Counting pairs by their shells: a lower bound on the ground-state energy of Mo²⁹⁺

In Mo²⁹⁺, 13 electrons move around a fixed nucleus of charge Z = 42. In atomic units their nonrelativistic Hamiltonian is H = Σ h_i + Σ 1/r_ij, with h = −½∇² − Z/r and the second sum over the 78 pairs. We bound the ground-state energy E in the continuum, by reducing H to a function of how many electrons are in each hydrogenic shell. Working is shown rounded, but the final bounds have been verified in exact and interval arithmetic. Bounds on E are rounded outwards, and the windows between them come from the printed numbers. Some other working uses unrounded values, so its last digits may not match, and a number printed as zero may only be small.

The shells K, L, M, N, O, … of h have n = 1, 2, 3, 4, 5, …, levels −882/n², and room for 2n² electrons. An electron in the continuum has h ≥ 0, so it does no better than one in a high shell. Without any repulsion the lowest occupation is K²L⁸M³, with the energy −882(2 + 8/4 + 3/9) = −3822.0. From above, the hydrogenic state 1s² 2s² 2p⁶ 3s² 3p ²P° adds a repulsion of 488.5. Its orbitals do better with the separate charges 41.6 for 1s, 40 for 2s, 37.9 for 2p, 37.4 for 3s and 35.4 for 3p, made orthogonal in order of n, and give E ≤ −3357.0.

A constant repulsion for each type of pair
Name a pair's type A by its two shells, and let Π_A project on the antisymmetric pair states of that type. Let r_A be the largest eigenvalue of r₁₂ within A, and c_AB the norm of its block between A and B. If a state has parts a and b of those types, then with any positive weights y, 2|a||b| ≤ (y_B/y_A)|a|² + (y_A/y_B)|b|². So on any chosen set of types, the matrix of r₁₂ is at most Σ d_A Π_A, with d_A = r_A + Σ c_AB y_B/y_A summed over the other chosen types. Bazley's inequality says that 1/r₁₂ is at least the inverse of that matrix. So 1/r₁₂ ≥ Σ Π_A/d_A, and pairs of the other types keep no repulsion. Then E is at least the lowest energy of any occupation of the shells. Electrons beyond the shells of those types do best to fill the next shells in order, so we consider only occupations in which they do. Each type that we add raises the d of the others.

We quote r and c for Z = 1, rounded up, so that a pair's repulsion is Z/d. Roughly, r² is the sum of the two shells' mean square radii, and the root mean square radius of an s orbital is n√((5n² + 1)/2), or 1.73 for K, 6.48 for L, 14.4 for M and 25.5 for N. If only one occupation mattered, with p_A pairs of type A, the best y_A would be proportional to √p_A/d_A. For each try we optimize the weights against all occupations, to two digits and between 0.000001 and 1.

To choose which types to try at each step, we take the four lowest occupations, less any that lie above the lowest by more than 3% of the window between our two bounds. We rank the types that keep no repulsion in them by their total number of pairs divided by √(n⁴ + n′⁴), a rough measure of r for the shells n and n′. We try adding each of the top three, and the top two together, as far as there are that many. We stop when nothing is left to try, or when every try gains under 0.6% of the window (1.2% if it adds two types).

Start
Take the types within the shells up to L.
type | r | c to the types above | y
KK | 2.19 | – | 0.44
KL | 6.27 | 0.64 | 1
LL | 9.71 | 0.25, 0.88 | 0.9
The lowest occupation is K²L⁸M³, at −3822.0 + 42(1/4.16 + 16/7.34 + 28/10.81) = −3611.6. Next come K²L⁷M⁴ at −3527.7 and K²L⁶M⁵ at −3440.0. In K²L⁸M³ the couplings cost most for KL, whose d is 6.27 + (0.64·0.44 + 0.88·0.9)/1 = 7.34.

Step 1
In K²L⁸M³, the pairs that keep no repulsion are 6 KM, 24 LM and 3 MM.

When both of a type's shells are full, each of its pair states is occupied exactly once, so the mean eigenvalue of r₁₂ can replace the largest. That follows from keeping the block of r₁₂ as a matrix and using the convexity of 1/x. The means are 5.55 for KL and 7.72 for LL.

Some couplings are forbidden by the Pauli principle. In K²L⁸M³, a pair of type KL can't become LL. A pair's set of types may depend on the other electrons' shells, since those commute with everything that acts on the pair. So we can leave out any type for which they leave no room, and its coupling with it. An outer type then pays nothing for its coupling to a full inner shell, so the weights should fall steeply outwards, until an occupation with an inner hole comes down level with the lowest.
try | r | lowest occupations, within 0.5 | gain
add KM | 13.62 | K²L⁸M³ | 4.6
add LM | 16.81 | K²L⁸M³ | 30.3
add MM | 23.32 | K²L⁸M³ | 1.9
add KM and LM | 13.62 and 16.81 | K²L⁸M³ | 34.0
use the means | – | K²L⁸M³ | 34.8
drop the forbidden couplings | – | K²L⁸M³ | 37.1
So we drop the forbidden couplings. The weights become 0.44 for KK, 1 for KL and 0.9 for LL. The lowest occupation is K²L⁸M³, at −3822.0 + 42(1/2.19 + 16/6.27 + 28/9.71) = −3574.5. Next come K²L⁷M⁴ at −3513.9 and K²L⁶M⁵ at −3430.6.

Step 2
In K²L⁸M³, the pairs that keep no repulsion are 6 KM, 24 LM and 3 MM.
try | r | lowest occupations, within 0.5 | gain
add KM | 13.62 | K²L⁸M³ | 18.5
add LM | 16.81 | K²L⁸M³ | 60.0
add MM | 23.32 | K²L⁸M³ | 5.4
add KM and LM | 13.62 and 16.81 | K²L⁸M³ and K²L⁷M⁴ | 78.4
use the means | – | K²L⁸M³ | 45.1
Going by the gain for each type added, we add LM. Of the chosen types, it couples most to LL (c = 2.49) and KL (c = 0.42). The weights become 1 for KK, 1 for KL, 1 for LL and 0.000001 for LM. The lowest occupation is K²L⁸M³, at −3822.0 + 42(1/2.19 + 16/6.27 + 28/9.71 + 24/16.81) = −3514.6. Next come K²L⁷M⁴ at −3511.6 and K²L⁸M²N at −3491.7.

Step 3
In K²L⁸M³, the pairs that keep no repulsion are 6 KM and 3 MM.
try | r | lowest occupations, within 0.5 | gain
add KM | 13.62 | K²L⁸M³ and K²L⁷M⁴ | 18.5
add MM | 23.32 | K²L⁸M³ and K²L⁷M⁴ | 5.4
add KM and MM | 13.62 and 23.32 | K²L⁸M³ and K²L⁷M⁴ | 23.4
use the means | – | K²L⁸M³ and K²L⁷M⁴ | 41.1
So we use the means. The weights become 1 for KK, 0.19 for KL, 0.000012 for LL and 0.000001 for LM. The lowest occupation is K²L⁸M³, at −3822.0 + 42(1/2.19 + 16/5.55 + 28/7.93 + 24/16.81) = −3473.4. Next come K²L⁷M⁴ at −3473.4 and K²L⁸M²N at −3450.5. In K²L⁸M³ the couplings cost most for LL, whose d is 7.72 + (2.49·0.000001)/0.000012 = 7.93.

Step 4
In K²L⁸M³, the pairs that keep no repulsion are 6 KM and 3 MM.
try | r | lowest occupations, within 0.5 | gain
add KM | 13.62 | K²L⁸M³ and K²L⁷M⁴ | 13.9
add MM | 23.32 | K²L⁸M³ and K²L⁷M⁴ | 4.6
add KM and MM | 13.62 and 23.32 | K²L⁸M³ and K²L⁷M⁴ | 18.1
Going by the gain for each type added, we add KM. Of the chosen types, it couples most to KL (c = 1.82) and LM (c = 0.71). The weights become 1 for KK, 0.0043 for KL, 0.0000067 for LL, 0.00017 for KM and 0.000001 for LM. The lowest occupation is K²L⁸M³, at −3822.0 + 42(1/2.19 + 16/5.62 + 28/8.09 + 6/13.62 + 24/16.81) = −3459.5. Next come K²L⁷M⁴ at −3459.4 and K²L⁸M²N at −3442.8.

Step 5
In K²L⁸M³, the pairs that keep no repulsion are 3 MM.
try | r | lowest occupations, within 0.5 | gain
add MM | 23.32 | K²L⁸M³ and K²L⁷M⁴ | 4.2
So we add MM. Of the chosen types, it couples most to LM (c = 2.76) and LL (c = 1.26). The weights become 1 for KK, 0.014 for KL, 0.000076 for LL, 0.00063 for KM, 0.000011 for LM and 0.000001 for MM. The lowest occupation is K²L⁸M³, at −3822.0 + 42(1/2.19 + 16/5.63 + 28/8.10 + 6/13.62 + 24/17.06 + 3/23.32) = −3455.3. Next come K²L⁷M⁴ at −3455.2 and K²L⁸M²N at −3441.9.

The proof
These are the types that we have chosen.
type | r | c to the types above | y
KK | 2.19 | – | 1
KL | 6.27 | 0.64 | 0.014
LL | 9.71 | 0.25, 0.88 | 0.000076
KM | 13.62 | 0.27, 1.82, 0.41 | 0.00063
LM | 16.81 | 0.16, 0.42, 2.49, 0.71 | 0.000011
MM | 23.32 | 0.05, 0.16, 1.26, 0.40, 2.76 | 0.000001
There are finitely many occupations to compare, and K²L⁸M³ is the lowest of them all. So −3455.3 ≤ E ≤ −3357.0, a window of 98.3.

Where the repulsion went
The hydrogenic state's repulsion is 488.5. Replacing ⟨1/r₁₂⟩ by 1/⟨r₁₂⟩ in each of its pair states leaves 391.8. Using one distance for each type leaves 376.5. Paying for the couplings leaves 366.7.

A second case, with the same method and notation
In Zr²³⁺, 17 electrons move around a fixed nucleus of charge Z = 40. In atomic units their nonrelativistic Hamiltonian is H = Σ h_i + Σ 1/r_ij, with h = −½∇² − Z/r and the second sum over the 136 pairs. We bound the ground-state energy E in the continuum, by reducing H to a function of how many electrons are in each hydrogenic shell.

The shells K, L, M, N, O, … of h have n = 1, 2, 3, 4, 5, …, levels −800/n², and room for 2n² electrons. Without any repulsion the lowest occupation is K²L⁸M⁷, with the energy −800(2 + 8/4 + 7/9) = −3822.2. From above, the hydrogenic state 1s² 2s² 2p⁶ 3s² 3p⁵ ²P° adds a repulsion of 662.9. Its orbitals do better with the separate charges 39.6 for 1s, 37.9 for 2s, 36.1 for 2p, 34.8 for 3s and 32.6 for 3p, made orthogonal in order of n, and give E ≤ −3204.2.

We quote r and c for Z = 1, rounded up, so that a pair's repulsion is Z/d. Roughly, r² is the sum of the two shells' mean square radii, and the root mean square radius of an s orbital is n√((5n² + 1)/2), or 1.73 for K, 6.48 for L, 14.4 for M and 25.5 for N.

Start
Take the types that occur in K²L⁸M⁷.
type | r | c to the types above | y
KK | 2.19 | – | 0.46
KL | 6.27 | 0.64 | 1
LL | 9.71 | 0.25, 0.88 | 0.79
KM | 13.62 | 0.27, 1.82, 0.41 | 0.35
LM | 16.81 | 0.16, 0.42, 2.49, 0.71 | 0.71
MM | 23.32 | 0.05, 0.16, 1.26, 0.40, 2.76 | 0.26
The lowest occupation is K²L⁸M⁷, at −3822.2 + 40(1/4.49 + 16/8.24 + 28/13.80 + 14/21.84 + 56/21.64 + 21/35.93) = −3501.9. Next come K²L⁸M⁶N at −3488.2 and K²L⁸M⁵N² at −3473.3. In K²L⁸M⁷ the couplings cost most for LL, whose d is 9.71 + (0.25·0.46 + 0.88·1 + 0.41·0.35 + 2.49·0.71 + 1.26·0.26)/0.79 = 13.80.

Step 1
When both of a type's shells are full, each of its pair states is occupied exactly once, so the mean eigenvalue of r₁₂ can replace the largest. The means are 5.55 for KL and 7.72 for LL.

Some couplings are forbidden by the Pauli principle. In K²L⁸M⁷, a pair of type MM can't become LM.
try | r | lowest occupations, within 0.7 | gain
use the means | – | K²L⁸M⁷ | 22.2
drop the forbidden couplings | – | K²L⁸M⁷ and K²L⁷M⁸ | 110.7
So we drop the forbidden couplings. The weights become 1 for KK, 0.0092 for KL, 0.000023 for LL, 0.001 for KM, 0.0000069 for LM and 0.000001 for MM. The lowest occupation is K²L⁸M⁷, at −3822.2 + 40(1/2.19 + 16/6.47 + 28/10.51 + 14/13.62 + 56/17.21 + 21/23.32) = −3391.2. Next come K²L⁷M⁸ at −3391.1 and K²L⁸M⁶N at −3387.0. In K²L⁸M⁷ the couplings cost most for LL, whose d is 9.71 + (2.49·0.0000069 + 1.26·0.000001)/0.000023 = 10.51.

Step 2
In K²L⁸M⁶N, the pairs that keep no repulsion are 2 KN, 8 LN and 6 MN.
try | r | lowest occupations, within 0.7 | gain
add KN | 24.07 | K²L⁸M⁷ and K²L⁷M⁸ | 0.0
add LN | 26.99 | K²L⁸M⁷ and K²L⁷M⁸ | −0.3
add MN | 33.43 | K²L⁷M⁸ and K²L⁸M⁷ | −0.3
add LN and MN | 26.99 and 33.43 | K²L⁷M⁸ and K²L⁸M⁷ | −0.4
use the means | – | K²L⁷M⁸ and K²L⁸M⁷ | 20.7
A negative gain comes only from our limits on the weights, since a new type with y → 0 would cost nothing. So we use the means. The weights become 1 for KK, 0.0046 for KL, 0.0000069 for LL, 0.0011 for KM, 0.0000035 for LM and 0.000001 for MM. The lowest occupation is K²L⁷M⁸, at −3711.1 + 40(1/2.19 + 14/6.71 + 21/11.16 + 16/21.23 + 56/22.51 + 28/32.98) = −3370.5. Next come K²L⁸M⁷ at −3370.4 and K²L⁸M⁶N at −3365.9. In K²L⁷M⁸ the couplings cost most for LM, whose d is 16.81 + (2.49·0.0000069 + 2.76·0.000001)/0.0000035 = 22.51.

Step 3
In K²L⁸M⁶N, the pairs that keep no repulsion are 2 KN, 8 LN and 6 MN.
try | r | lowest occupations, within 0.7 | gain
add KN | 24.07 | K²L⁷M⁸ and K²L⁸M⁷ | 0.0
add LN | 26.99 | K²L⁸M⁷ and K²L⁷M⁸ | −0.4
add MN | 33.43 | K²L⁷M⁸ and K²L⁸M⁷ | −0.4
add LN and MN | 26.99 and 33.43 | K²L⁷M⁸ and K²L⁸M⁷ | −0.5
Nothing here helps, so we stop.

The proof
These are the types that we have chosen.
type | r | c to the types above | y
KK | 2.19 | – | 1
KL | 6.27 | 0.64 | 0.0046
LL | 9.71 | 0.25, 0.88 | 0.0000069
KM | 13.62 | 0.27, 1.82, 0.41 | 0.0011
LM | 16.81 | 0.16, 0.42, 2.49, 0.71 | 0.0000035
MM | 23.32 | 0.05, 0.16, 1.26, 0.40, 2.76 | 0.000001
There are finitely many occupations to compare, and K²L⁷M⁸ is the lowest of them all. So −3370.5 ≤ E ≤ −3204.2, a window of 166.3.

Where the repulsion went
The hydrogenic state's repulsion is 662.9. Replacing ⟨1/r₁₂⟩ by 1/⟨r₁₂⟩ in each of its pair states leaves 531.4. Using one distance for each type leaves 489.0. Paying for the couplings leaves 451.8.

A third case, with the same method and notation
In Zr¹⁷⁺, 23 electrons move around a fixed nucleus of charge Z = 40. In atomic units their nonrelativistic Hamiltonian is H = Σ h_i + Σ 1/r_ij, with h = −½∇² − Z/r and the second sum over the 253 pairs. We bound the ground-state energy E in the continuum, by reducing H to a function of how many electrons are in each hydrogenic shell.

The shells K, L, M, N, O, … of h have n = 1, 2, 3, 4, 5, …, levels −800/n², and room for 2n² electrons. Without any repulsion the lowest occupation is K²L⁸M¹³, with the energy −800(2 + 8/4 + 13/9) = −4355.6. From above, the hydrogenic state 1s² 2s² 2p⁶ 3s² 3p⁶ 3d⁵ ⁶S adds a repulsion of 1076.0. Its orbitals do better with the separate charges 39.6 for 1s, 37.7 for 2s, 36 for 2p, 34 for 3s, 31.3 for 3p and 27.1 for 3d, made orthogonal in order of n, and give E ≤ −3388.2.

Start
Take the types that occur in K²L⁸M¹³.
type | r | c to the types above | y
KK | 2.19 | – | 0.44
KL | 6.27 | 0.64 | 0.94
LL | 9.71 | 0.25, 0.88 | 0.67
KM | 13.62 | 0.27, 1.82, 0.41 | 0.55
LM | 16.81 | 0.16, 0.42, 2.49, 0.71 | 1
MM | 23.32 | 0.05, 0.16, 1.26, 0.40, 2.76 | 0.61
The lowest occupation is K²L⁸M¹³, at −4355.6 + 40(1/4.71 + 16/8.81 + 28/16.31 + 26/19.18 + 104/21.02 + 78/29.87) = −3849.2. Next come K²L⁸M¹²N at −3845.7 and K²L⁸M¹¹N² at −3841.0. In K²L⁸M¹³ the couplings cost most for LM, whose d is 16.81 + (0.16·0.44 + 0.42·0.94 + 2.49·0.67 + 0.71·0.55 + 2.76·0.61)/1 = 21.02.

Step 1
In K²L⁸M¹²N, the pairs that keep no repulsion are 2 KN, 8 LN and 12 MN.

When both of a type's shells are full, each of its pair states is occupied exactly once, so the mean eigenvalue of r₁₂ can replace the largest. The means are 5.55 for KL and 7.72 for LL.

Some couplings are forbidden by the Pauli principle. In K²L⁸M¹³, a pair of type MM can't become LM.
try | r | lowest occupations, within 1 | gain
add KN | 24.07 | K²L⁸M¹³ | 0.0
add LN | 26.99 | K²L⁸M¹³ | 0.0
add MN | 33.43 | K²L⁸M¹³ | 0.0
add LN and MN | 26.99 and 33.43 | K²L⁸M¹³ | 0.0
use the means | – | K²L⁸M¹³ | 17.1
drop the forbidden couplings | – | K²L⁷M¹⁴, K²L⁸M⁹N⁴ and K²L⁸M¹⁰N³ | 133.6
So we drop the forbidden couplings. The weights become 1 for KK, 0.004 for KL, 0.0000041 for LL, 0.0012 for KM, 0.0000026 for LM and 0.000001 for MM. The lowest occupation is K²L⁷M¹⁴, at −4244.4 + 40(1/2.19 + 14/6.82 + 21/11.60 + 28/19.69 + 98/21.80 + 91/30.50) = −3715.5. Next come K²L⁸M⁹N⁴ at −3715.5 and K²L⁸M¹⁰N³ at −3715.2. In K²L⁷M¹⁴ the couplings cost most for LM, whose d is 16.81 + (2.49·0.0000041 + 2.76·0.000001)/0.0000026 = 21.80.

Step 2
In K²L⁸M⁹N⁴, the pairs that keep no repulsion are 8 KN, 32 LN, 36 MN and 6 NN.
try | r | lowest occupations, within 1 | gain
add KN | 24.07 | K²L⁷M¹⁴, K²L⁸M¹⁰N³, K²L⁸M⁹N⁴ and 1 more | 0.8
add LN | 26.99 | K²L⁸M¹¹N², K²L⁷M¹⁴ and K²L⁸M¹⁰N³ | 1.7
add MN | 33.43 | K²L⁸M¹¹N², K²L⁷M¹⁴, K²L⁸M¹²N and 1 more | 3.3
add LN and MN | 26.99 and 33.43 | K²L⁸M¹²N, K²L⁷M¹⁴, K²L⁸M¹¹N² and 1 more | 3.1
use the means | – | K²L⁸M¹⁰N³, K²L⁷M¹⁴ and K²L⁸M⁹N⁴ | 12.5
So we use the means. The weights become 1 for KK, 0.0029 for KL, 0.0000021 for LL, 0.0013 for KM, 0.0000019 for LM and 0.000001 for MM. The lowest occupation is K²L⁸M¹⁰N³, at −4238.9 + 40(1/2.19 + 16/6.37 + 28/10.57 + 20/13.62 + 80/18.26 + 45/23.32) = −3703.0. Next come K²L⁷M¹⁴ at −3703.0 and K²L⁸M⁹N⁴ at −3703.0. In K²L⁸M¹⁰N³ the couplings cost most for LL, whose d is 7.72 + (2.49·0.0000019 + 1.26·0.000001)/0.0000021 = 10.57.

Step 3
In K²L⁸M¹⁰N³, the pairs that keep no repulsion are 6 KN, 24 LN, 30 MN and 3 NN.
try | r | lowest occupations, within 1 | gain
add KN | 24.07 | K²L⁷M¹⁴, K²L⁸M¹⁰N³ and K²L⁸M⁹N⁴ | 0.0
add LN | 26.99 | K²L⁷M¹⁴, K²L⁸M¹⁰N³, K²L⁸M⁹N⁴ and 1 more | −0.3
add MN | 33.43 | K²L⁷M¹⁴, K²L⁸M¹¹N² and K²L⁸M¹⁰N³ | 0.2
add LN and MN | 26.99 and 33.43 | K²L⁷M¹⁴, K²L⁸M¹⁰N³ and K²L⁸M¹¹N² | 0.0
A negative gain comes only from our limits on the weights, since a new type with y → 0 would cost nothing. The gain is small, so we stop.

The proof
These are the types that we have chosen.
type | r | c to the types above | y
KK | 2.19 | – | 1
KL | 6.27 | 0.64 | 0.0029
LL | 9.71 | 0.25, 0.88 | 0.0000021
KM | 13.62 | 0.27, 1.82, 0.41 | 0.0013
LM | 16.81 | 0.16, 0.42, 2.49, 0.71 | 0.0000019
MM | 23.32 | 0.05, 0.16, 1.26, 0.40, 2.76 | 0.000001
There are finitely many occupations to compare, and K²L⁸M¹⁰N³ is the lowest of them all. So −3703.1 ≤ E ≤ −3388.2, a window of 314.9.

Where the repulsion went
The hydrogenic state's repulsion is 1076.0. Replacing ⟨1/r₁₂⟩ by 1/⟨r₁₂⟩ in each of its pair states leaves 873.2. Using one distance for each type leaves 736.3. Paying for the couplings leaves 662.7. The occupation K²L⁸M¹⁰N³ then lies another 10.1 below K²L⁸M¹³.

A fourth case, with the same method and notation
In Mo¹¹⁺, 31 electrons move around a fixed nucleus of charge Z = 42. In atomic units their nonrelativistic Hamiltonian is H = Σ h_i + Σ 1/r_ij, with h = −½∇² − Z/r and the second sum over the 465 pairs. We bound the ground-state energy E in the continuum, by reducing H to a function of how many electrons are in each hydrogenic shell.

The shells K, L, M, N, O, … of h have n = 1, 2, 3, 4, 5, …, levels −882/n², and room for 2n² electrons. Without any repulsion the lowest occupation is K²L⁸M¹⁸N³, with the energy −882(2 + 8/4 + 18/9 + 3/16) = −5457. From above, the hydrogenic state 1s² 2s² 2p⁶ 3s² 3p⁶ 3d¹⁰ 4s² 4p ²P° adds a repulsion of 1772. Its orbitals do better with the separate charges 41.5 for 1s, 39.6 for 2s, 37.8 for 2p, 35.7 for 3s, 32.4 for 3p, 26.6 for 3d, 30.3 for 4s and 26.6 for 4p, made orthogonal in order of n, and give E ≤ −3918.

We quote r and c for Z = 1, rounded up, so that a pair's repulsion is Z/d. Roughly, r² is the sum of the two shells' mean square radii, and the root mean square radius of an s orbital is n√((5n² + 1)/2), or 1.73 for K, 6.48 for L, 14.4 for M, 25.5 for N and 39.7 for O.

Start
Take the types that occur in K²L⁸M¹⁸N³.
type | r | c to the types above | y
KK | 2.19 | – | 0.37
KL | 6.27 | 0.64 | 0.78
LL | 9.71 | 0.25, 0.88 | 0.5
KM | 13.62 | 0.27, 1.82, 0.41 | 0.58
LM | 16.81 | 0.16, 0.42, 2.49, 0.71 | 1
MM | 23.32 | 0.05, 0.16, 1.26, 0.40, 2.76 | 0.74
KN | 24.07 | 0.17, 0.77, 0.20, 3.78, 0.36, 0.16 | 0.036
LN | 26.99 | 0.10, 0.24, 1.05, 0.44, 3.80, 1.84, 0.73 | 0.08
MN | 33.43 | 0.05, 0.12, 0.78, 0.21, 1.65, 5.37, 0.30, 2.25 | 0.2
NN | 42.95 | 0.02, 0.05, 0.26, 0.11, 0.64, 3.13, 0.25, 1.17, 5.63 | 0.000001
The lowest occupation is K²L⁸M¹⁸N³, at −5457 + 42(1/4.90 + 16/9.27 + 28/19.08 + 36/18.70 + 144/21.54 + 153/30.07 + 6/122.76 + 24/110.02 + 54/65.62 + 3/4425042.95) = −4694. Next come K²L⁸M¹⁸N²O at −4689 and K²L⁸M¹⁸NO² at −4684. In K²L⁸M¹⁸N³ the couplings cost most for LM, whose d is 16.81 + (0.16·0.37 + 0.42·0.78 + 2.49·0.5 + 0.71·0.58 + 2.76·0.74 + 0.36·0.036 + 3.80·0.08 + 1.65·0.2 + 0.64·0.000001)/1 = 21.54.

Step 1
In K²L⁸M¹⁸N²O, the pairs that keep no repulsion are 2 KO, 8 LO, 18 MO and 2 NO.

When both of a type's shells are full, each of its pair states is occupied exactly once, so the mean eigenvalue of r₁₂ can replace the largest. The means are 5.55 for KL, 7.72 for LL, 11.62 for KM, 12.74 for LM and 16.51 for MM.

Some couplings are forbidden by the Pauli principle. In K²L⁸M¹⁸N³, a pair of type NN can't become MN.
try | r | lowest occupations, within 2 | gain
add KO | 37.54 | K²L⁸M¹⁸N³ | 0
add LO | 40.34 | K²L⁸M¹⁸N³ | 0
add MO | 46.49 | K²L⁸M¹⁸N³ | 0
add LO and MO | 40.34 and 46.49 | K²L⁸M¹⁸N³ | 0
use the means | – | K²L⁸M¹⁷N⁴ and K²L⁸M¹⁷N³O | 29
drop the forbidden couplings | – | K²L⁷M¹⁷N⁵, K²L⁸M¹⁷O⁴, K²L⁸M¹⁷NO³ and 3 more | 199
So we drop the forbidden couplings. The weights become 1 for KK, 0.015 for KL, 0.000065 for LL, 0.0067 for KM, 0.000061 for LM, 0.000034 for MM, 0.00058 for KN, 0.0000067 for LN, 0.0000098 for MN and 0.0000011 for NN. The lowest occupation is K²L⁷M¹⁷N⁵, at −5249 + 42(1/2.20 + 14/7.12 + 21/12.28 + 34/18.03 + 119/21.70 + 136/30.28 + 10/87.70 + 35/75.26 + 85/64.50 + 10/135.73) = −4495. Next come K²L⁸M¹⁷O⁴ at −4495 and K²L⁸M¹⁷NO³ at −4495. In K²L⁷M¹⁷N⁵ the couplings cost most for LM, whose d is 16.81 + (2.49·0.000065 + 2.76·0.000034 + 3.80·0.0000067 + 1.65·0.0000098 + 0.64·0.0000011)/0.000061 = 21.70.

Step 2
In K²L⁸M¹⁷O⁴, the pairs that keep no repulsion are 8 KO, 32 LO, 68 MO and 6 OO.
try | r | lowest occupations, within 2 | gain
add KO | 37.54 | K²L⁸M¹⁷N²O², K²L⁷M¹⁷N⁵, KL⁸M¹⁸N⁴ and 5 more | 1
add LO | 40.34 | K²L⁸M¹⁷N²O², K²L⁷M¹⁷N⁵, K²L⁸M¹⁷N³O and 5 more | 1
add MO | 46.49 | K²L⁷M¹⁷N⁵, K²L⁸M¹⁷N²O², K²L⁸M¹⁷N³O and 4 more | 2
add LO and MO | 40.34 and 46.49 | K²L⁷M¹⁷N⁵, K²L⁸M¹⁷N³O, K²L⁸M¹⁷N²O² and 3 more | 2
use the means | – | K²L⁸M¹⁷O⁴, K²L⁷M¹⁷N⁵, K²L⁷M¹⁷N⁴O and 2 more | 9
So we use the means. The weights become 1 for KK, 0.0077 for KL, 0.000033 for LL, 0.0042 for KM, 0.000037 for LM, 0.000025 for MM, 0.0005 for KN, 0.0000049 for LN, 0.000008 for MN and 0.000001 for NN. The lowest occupation is K²L⁸M¹⁷O⁴, at −5335 + 42(1/2.19 + 16/6.60 + 28/10.86 + 34/14.07 + 136/19.55 + 136/25.16) = −4485. Next come K²L⁷M¹⁷N⁵ at −4485 and K²L⁷M¹⁷N⁴O at −4484. In K²L⁸M¹⁷O⁴ the couplings cost most for LM, whose d is 16.81 + (2.76·0.000025 + 3.80·0.0000049 + 1.65·0.000008 + 0.64·0.000001)/0.000037 = 19.55.

Step 3
In K²L⁸M¹⁷O⁴, the pairs that keep no repulsion are 8 KO, 32 LO, 68 MO and 6 OO.
try | r | lowest occupations, within 2 | gain
add KO | 37.54 | K²L⁷M¹⁷N⁵, K²L⁸M¹⁷O⁴, K²L⁸M¹⁷NO³ and 3 more | 0
add LO | 40.34 | K²L⁷M¹⁷N⁵, K²L⁸M¹⁷O⁴, K²L⁸M¹⁷NO³ and 7 more | 1
add MO | 46.49 | K²L⁷M¹⁷N⁵, K²L⁸M¹⁷NO³, K²L⁸M¹⁷N²O² and 7 more | 1
add LO and MO | 40.34 and 46.49 | K²L⁸M¹⁶N⁵, K²L⁷M¹⁷N⁵, K²L⁸M¹⁷N²O² and 7 more | 1
The gain is small, so we stop.

The proof
These are the types that we have chosen.
type | r | c to the types above | y
KK | 2.19 | – | 1
KL | 6.27 | 0.64 | 0.0077
LL | 9.71 | 0.25, 0.88 | 0.000033
KM | 13.62 | 0.27, 1.82, 0.41 | 0.0042
LM | 16.81 | 0.16, 0.42, 2.49, 0.71 | 0.000037
MM | 23.32 | 0.05, 0.16, 1.26, 0.40, 2.76 | 0.000025
KN | 24.07 | 0.17, 0.77, 0.20, 3.78, 0.36, 0.16 | 0.0005
LN | 26.99 | 0.10, 0.24, 1.05, 0.44, 3.80, 1.84, 0.73 | 0.0000049
MN | 33.43 | 0.05, 0.12, 0.78, 0.21, 1.65, 5.37, 0.30, 2.25 | 0.000008
NN | 42.95 | 0.02, 0.05, 0.26, 0.11, 0.64, 3.13, 0.25, 1.17, 5.63 | 0.000001
There are finitely many occupations to compare, and K²L⁸M¹⁷O⁴ is the lowest of them all. So −4486 ≤ E ≤ −3918, a window of 568.

Where the repulsion went
The hydrogenic state's repulsion is 1772. Replacing ⟨1/r₁₂⟩ by 1/⟨r₁₂⟩ in each of its pair states leaves 1442. Using one distance for each type leaves 1405. Paying for the couplings leaves 1325. The occupation K²L⁸M¹⁷O⁴ then lies another 353 below K²L⁸M¹⁸N³.